Which of these steps are valid? Checking proposed lower bounds for the ¹P° energy of S¹²⁺

In S¹²⁺, N = 4 electrons move around a fixed nucleus of charge Z = 16. In atomic units their nonrelativistic Hamiltonian is H = Σ h_i + Σ 1/r_ij, with h = −½∇² − Z/r and the second sum over the 6 pairs. We bound E, the lowest energy with total spin S = 0, orbital angular momentum L = 1 and odd parity, in the continuum and not just in a basis set. H conserves those and the z components of S and L, so we fix them all. States and levels of H always mean those of this sector. Working is shown rounded, but the final bounds have been verified in interval arithmetic from the exact integrals. Bounds on E are rounded outwards, and other bounds may be too. Some working uses unrounded values, so its last digits may not match, and a number printed as zero may only be small.

Shells and pairs
The levels of h are −Z²/2n², which is −128 for the K shell (1s) and −32 for the L shell (2s and 2p). Call everything orthogonal to them external, or X. There h ≥ −Z²/18 = −14.22. The lowest occupation of the shells is K²L², with a one-electron energy of −(5/4)Z² = −320. Its only ¹P° term comes from the configuration 1s² 2s 2p. Call it Φ. Here are the hydrogenic pair states, with the mean number of pairs that Φ has in each.
pair | number | ⟨r₁₂⟩ | ⟨1/r₁₂⟩
1s² ¹S | 1 | 0.1367 | 10.00
1s2s ¹S | 1/2 | 0.3857 | 3.709
1s2s ³S | 3/2 | 0.3913 | 3.007
1s2p ¹P° | 1/2 | 0.3193 | 4.158
1s2p ³P° | 3/2 | 0.3363 | 3.612
2s2p ¹P° | 1 | 0.4204 | 3.062

The upper bound
Summed over the pairs, the repulsion is 10.00 + (1/2)·3.709 + (3/2)·3.007 + (1/2)·4.158 + (3/2)·3.612 + 3.062 = 26.92, so the hydrogenic state has the energy −293.08. With Z − q in place of Z in its orbitals, it has −(5/4)(Z² − q²) + 1.683(Z − q). That is least at q = 0.673, and gives E ≤ −293.64. Hydrogenic orbitals with the separate charges 15.7 for 1s, 14.7 for 2s and 14.1 for 2p, made orthogonal in order of n, give E ≤ −294.00.

A valid lower bound to start from
Bazley's inequality says that 1/r₁₂ ≥ Π(Π r₁₂ Π)⁻¹Π for any projector Π on pair states. For each pair we may choose Π according to where the other electrons are, since that commutes with everything that acts on the pair. Take Π to project on the KK, KL or LL pair states, whichever makes the number of K electrons 2. The resulting Hamiltonian conserves the occupation of the shells. With two K electrons, each pair within the K and L shells keeps a repulsion of 1/⟨r₁₂⟩. All other pairs keep nothing.

Φ keeps a repulsion of 7.314 + (1/2)·2.593 + (3/2)·2.555 + (1/2)·3.132 + (3/2)·2.973 + 2.379 = 20.85, which gives an energy of −299.15. Each other occupation that occurs in the sector has a floor under its energy.
occupation | one-electron energy ≥ | lowest term | repulsion kept | floor
K²LX | −302.22 | 1s² 2s ²S | 12.44 | −289.78
K²X² | −284.44 | 1s² ¹S | 7.31 | −277.13
Of the remaining occupations that symmetry doesn't rule out, KL³ has the lowest floor, −224.00.
So −299.16 ≤ E ≤ −294.00. Here, as exercises, are some proposals for other steps that a proof might take. We set them knowing the answers, and any of them may be wrong on purpose. An operator inequality has to hold in every state, so one test function can refute it, but only an argument can confirm it.

Proposal 1
Let the pair state ψ = 1s2s ¹S keep more, at the price of an attraction in every other pair state: 1/r₁₂ ≥ 3.29|ψ⟩⟨ψ| − κ(1 − |ψ⟩⟨ψ|), with κ = 6.
Check: This gives up 3.709 − 3.29 = 0.419 in ψ. Test it on f = [1 + c(r₁₂ − ⟨r₁₂⟩)]ψ, which keeps the electrons further apart and has ⟨ψ|f⟩ = 1. With u = ⟨r₁₂⟩⟨1/r₁₂⟩ − 1 = 0.430, its repulsion is ⟨1/r₁₂⟩ − 2cu + c²u⟨r₁₂⟩, and its weight outside ψ is c² times the variance of r₁₂, which is 0.0270. At the worst c, 1.31, we find that ψ must give up at least 0.430²/(0.430·0.386 + 6·0.0270) = 0.564. So the step is false. For a sufficient condition, the Schur complement shows that it is enough to give up 1/(1/Δ + κ/σ²), where Δ = ⟨1/r₁₂⟩ − 1/⟨r₁₂⟩ = 1.12 and σ² = 21.3 is the variance of 1/r₁₂. That comes to 0.849, so the step becomes valid with 2.86 in place of 3.29.

Proposal 2
Bound the repulsion from above by the kinetic energy, so as to control a term of the wrong sign. For triplet pairs such as 1s2p ³P°, use 1/r₁₂ ≤ 0.012(−½∇₁² − ½∇₂²) + 7.8.
Check: In that state the two sides are 3.61 and 9.72. The pair's kinetic energy is that of its centre of mass, which can be as small as we like, plus −∇² in the relative position. A triplet's relative motion has odd angular momentum, at least l = 1. So we need the lowest such level of the hydrogenic operator −0.012∇² − 1/r, which is −1/(16·0.012) = −5.21, to be at least −7.8. The step is valid.

Proposal 3
Use the screened 2p orbitals of charge 14.1, with projector p, in place of the hydrogenic ones. For l = 1, bound the one-electron operator by h ≥ −32.15p − 18(1 − p).
Check: In the screened orbital itself ⟨h⟩ = −31.55, so no harm shows there. But h couples it to other orbitals. Its squared overlap with the true 2p is [4·14.1·16/30.1²]⁵ = 0.9802. In the true orbital the left side is −32.00, and the right side is −32.15·0.9802 − 18·0.0198 = −31.87. So the step is false. To find a valid coefficient, note that h + 18 has one negative level with l = 1, and that the next level of h is −14.22. So the mean of its inverse in the screened orbital is at most G = −0.9802/14.00 + 0.0198/3.78 = −0.06479. Since that is negative, h + 18 ≥ p/G. Any coefficient of p up to −18 + 1/G = −33.44 is therefore valid.

Proposal 4
Replace the repulsion by a simpler function, with 1/r₁₂ ≥ 4.5 − 9.4r₁₂².
Check: The function 1/r + 9.4r² is least where r³ = 1/(2·9.4), or r = 0.376, and there it is 3/2r = 3.99. That has to be at least 4.5, so the step is false. Summed over the pairs of Φ, the right side has the mean 6·4.5 − 9.4·0.848 = 19.0, against the 20.8 that Bazley's inequality keeps.

Proposal 5
Keep part of the repulsion in all the other pair states too. With ψ = 1s² ¹S, V = 1/r₁₂ and Q = 1 − |ψ⟩⟨ψ|, use V ≥ 5.08|ψ⟩⟨ψ| + 0.4QVQ.
Check: Bazley's loss Δ = 10.00 − 1/0.1367 = 2.69 is a Schur complement: it is what the coupling QVψ costs when all of QVQ is there to resist it. With only 0.6 of QVQ left, the cost is Δ/0.6 = 4.48, and it is reached by f = [1 + c(r₁₂ − ⟨r₁₂⟩)]ψ with c = 1/(0.6⟨r₁₂⟩) = 12.2. So ψ can keep up to 5.524, and the step is valid.

Proposal 6
Sharpen Bazley's inequality for the KL and LL pairs of Φ, by letting a pair that leaves its shells attract with strength κ = 4.1. Those pairs now lose Δ = 3.39 of their repulsion, and the parts of ψ/r₁₂ that leave their shells have a total squared norm of σ² = 30.3. The Schur complement cuts the loss to 1/(1/Δ + κ/σ²) = 2.32. Since −289.78 − κ is still high enough, E ≥ −298.09.
Check: The inequality for each pair is right. But a state pays κ once for every pair whose removal leaves the same shells as removing one of those pairs from K²L². The lowest floor after paying is that of K²LX, which has three such pairs, and falls to −289.78 − 3·4.1 = −302.08. So the step is unproved, and that floor is all that it gives.